Delsarte–Yudin bounds for 75 particles on the sphere S² with the Yukawa repulsion exp(−3r)/r

N = 75 classical particles lie on the unit sphere in ℝ³, and r is the chord between two. The energy E sums exp(−3r)/r over all 2775 pairs, and E₀ is its minimum.

Bounds are rounded outwards (lower ones down, upper ones up). Gaps come from the printed bounds, and shares of the gap are rounded so that they add up.

Write exp(−3r)/r as f(t), with t = x·y = 1 − r²/2. The zonal polynomials of S² are P₁ = t, P₂ = (3t² − 1)/2, P₃ = (5t³ − 3t)/2, P₄ = (35t⁴ − 30t² + 3)/8, P₅ = (63t⁵ − 70t³ + 15t)/8, P₆ = (231t⁶ − 315t⁴ + 105t² − 5)/16, … By the addition theorem, each structure factor S_k = 1 + (2/75) Σ_pairs P_k(t) is a sum of squares. For h = Σ c_k P_k,
E = 2812.5 c₀ − 37.5 h(1) + Σ_pairs (f − h) + 37.5 Σ_(k≥1) c_k S_k,
so E₀ ≥ 2812.5 c₀ − 37.5 h(1) if h ≤ f and c₁, c₂, … ≥ 0.

Where should h touch f? The uniform moments are ⟨t^j⟩ = 0, 1/3, 0, 1/5, 0, 1/7, 0, 1/9, 0, … If S₁ to S_m vanished, a particle's 74 partners would have Σ t^j = 75⟨t^j⟩ − 1 = −1, 24, −1, 14, −1, 68/7, −1, 22/3, −1, … up to j = m. Rule m, the Gauss or Radau quadrature for these sums, puts w partners at each root t of a polynomial. As f's derivatives are nonnegative, its Hermite interpolant there is an h ≤ f. Each has c_k ≥ 0, and proves E₀ ≥ 37.5 Σ w f. The last column is the rule's own 1 + Σ w P_(m+1)(t), which no real configuration can make negative. The table skips some m, and its entries are calculated from the unrounded t and w.
m | polynomial | t (w) | f(t) | lower bound | S_(m+1)
1 | 74t + 1 | −0.014 (74) | 0.009809 | 27 | −36
2 | (t + 1)(73t − 23) | −1 (18.49), 0.315 (55.51) | 0.001239, 0.02551 | 53 | −39
3 | 71t² + 2t − 23 | −0.583 (36.96), 0.555 (37.04) | 0.002699, 0.06261 | 90 | −27
4 | (t + 1)(115t² − 42t − 23) | −1 (8.21), −0.300 (37.87), 0.666 (27.92) | 0.001239, 0.004912, 0.1052 | 117.5 | −29
5 | 110t³ + 5t² − 64t − 1 | −0.778 (20.51), −0.016 (32.82), 0.748 (20.67) | 0.001851, 0.009755, 0.1677 | 143.4 | −22
7 | 413t⁴ + 28t³ − 342t² − 12t + 33 | −0.864 (12.81), −0.352 (24.02), 0.316 (24.05), 0.831 (13.12) | 0.001581, 0.004383, 0.02562, 0.3014 | 176.0 | −19
11 | 3003t⁶ + 462t⁵ − 3885t⁴ − 420t³ + 1225t² + 70t − 55 | −0.934 (6.23), −0.671 (13.13), −0.261 (17.04), 0.203 (17.09), 0.617 (13.36), 0.893 (7.14) | 0.001391, 0.002270, 0.005371, 0.01795, 0.08261, 0.5397 | 202.24 | −12
14 | degree 8 | −1 (1.07), −0.897 (6.38), …, 0.379 (12.85), 0.688 (10.04), 0.904 (5.99) | 0.001239, 0.001489, …, 0.03169, 0.1181, 0.6094 | 205.660 | −2.8
15 | degree 8 | −0.971 (2.79), −0.845 (6.66), …, 0.388 (12.49), 0.690 (9.89), 0.904 (5.96) | 0.001304, 0.001635, …, 0.03273, 0.1197, 0.6112 | 205.722 | 8.7
At m = 16, the rule has a root outside (−1, 1). Rule 15 has S₁₇ = 13, S₁₈ = −8.2, S₁₉ = −1.9, S₂₀ = 1.4, S₂₁ = −1.3.

For an explicit h of degree 5, round the nodes to −0.8, −0.8, 0, 0, 0.7, 0.7 (doubled where h is tangent). Calculated unrounded and shown to 4 decimals, f's divided differences are
order 0: 0.0018, 0.0018, 0.0102, 0.0102, 0.1264, 0.1264
order 1: 0.0033, 0.0105, 0.0266, 0.166, 0.7002
order 2: 0.009, 0.0202, 0.1992, 0.763
order 3: 0.014, 0.1193, 0.8055
order 4: 0.0702, 0.4575
order 5: 0.2582
h = 0.0018 + 0.0033(t + 0.8) + 0.009(t + 0.8)² + 0.014(t + 0.8)²t + 0.0702(t + 0.8)²t² + 0.2582(t + 0.8)²t²(t − 0.7)
= 0.0102 + 0.0266t − 0.0393t² + 0.0024t³ + 0.3026t⁴ + 0.2582t⁵
= 0.0576 + 0.1387 P₁ + 0.1467 P₂ + 0.1157 P₃ + 0.0692 P₄ + 0.0328 P₅.
Here f − h = (t + 0.8)²t²(t − 0.7)² f⁽⁶⁾(ξ)/720 ≥ 0, h(1) = 0.561 and E₀ ≥ 140.

Rule 15 violates S₁₈ ≥ 0. Linear programs go further, with h ≤ f proved in interval arithmetic.
degree | k > 15 held at S_k ≈ 0 | nearest shells t (w) with w ≥ 0.01, uncertified | lower bound | next S_k ≤ −0.002 (k ≤ 40) | seconds
18 | 18 | 0.39 (12.4), 0.69 (9.86), 0.904 (5.95) | 205.729 | S₁₉ = −10 | 0.06
19 | 18, 19 | 0.395 (12.07), 0.691 (9.79), 0.904 (5.95) | 205.744 | S₂₀ = −8.8 | 0.07
20 | 18, 19, 20 | 0.409 (10.95), 0.693 (9.67), 0.904 (5.93) | 205.765 | S₂₁ = −7.5 | 0.06
21 | 18, 19, 20, 21 | 0.446 (7.26), 0.695 (9.43), 0.904 (5.92) | 205.788 | S₂₂ = −6.2 | 0.09
40 | 17, 18, 19, 20, 21, 22, 23, 24, 25, 29, 30, 31, 35, 36, 37, 38, 39, 40 | 0.638 (5.02), 0.72 (5.63), 0.905 (5.83) | 205.881 | – | 0.2

The best of 1000 numerical descents has, numerically, the point group D3, 13 kinds of site and the Delaunay coordinations 5 (×12), 6 (×63), with t from −0.998 to 0.922. Its verified energy gives 205.881 ≤ E₀ ≤ 206.480. Relative to the upper bound, the gap is 87% at degree 1, 74% at 2, 56% at 3, 43% at 4, 31% at 5, 15% at 7, 2.1% at 11, 0.40% at 14, 0.37% at 15, 0.36% at 18, 0.36% at 19, 0.35% at 20, 0.34% at 21 and 0.29% at 40.

Of the remaining gap of 0.599, Σ (f − h) supplies 51.5% (all shares are uncertified, and from unrounded values). Here the trial's pairs are assigned to the relaxed optimum's nearest shell in t, for the first 7 of 18:
r | partners, relaxed | partners, trial | share of gap
0.437 | 5.83 | 5.84 | 45.2%
0.748 | 5.63 | 5.52 | 4.5%
0.851 | 5.02 | 5.04 | 0.1%
0.980 | 0.11 | 1.28 | under 0.1%
1.105 | 9.99 | 8.48 | 0.1%
1.229 | 3.63 | 4.56 | under 0.1%
1.353 | 1.56 | 2.56 | under 0.1%
The S_k supply 48.5%, with 22.9% from those that the next table leaves out. Forbidding P_k at degree 40 adds the last column to the relative gap. A 0 means zero within the solvers' tolerance.
k | c_k | relaxed S_k | trial S_k | share of gap | loss
1 | 0.262 | 0 | 0 | 0% | 96%
2 | 0.334 | 0 | 8.1×10⁻⁵ | 0.2% | 82%
11 | 0.0321 | 0 | 0.022 | 4.5% | 2.8%
13 | 0.00711 | 0 | 0.031 | 1.4% | 0.69%
14 | 0.00203 | 0 | 0.12 | 1.6% | 0.13%
15 | 0 | 0.49 | 3.7 | 0% | 0
16 | 0 | 13 | 6.9 | 0% | 0
17 | 0.000736 | 0 | 1.5 | 7.1% | 0.0033%
18 | 0.00169 | 0 | 0.41 | 4.3% | 0.038%
19 | 0.00223 | 0 | 0.47 | 6.5% | 0.035%

No slack term can exceed the gap, so a ground state has every r ≥ 0.23 (by interval bounds on the last f − h; the trial's least is 0.395) and S₁ ≤ 0.599/(37.5c₁) ≤ 0.061, or |Σx| ≤ 2.2.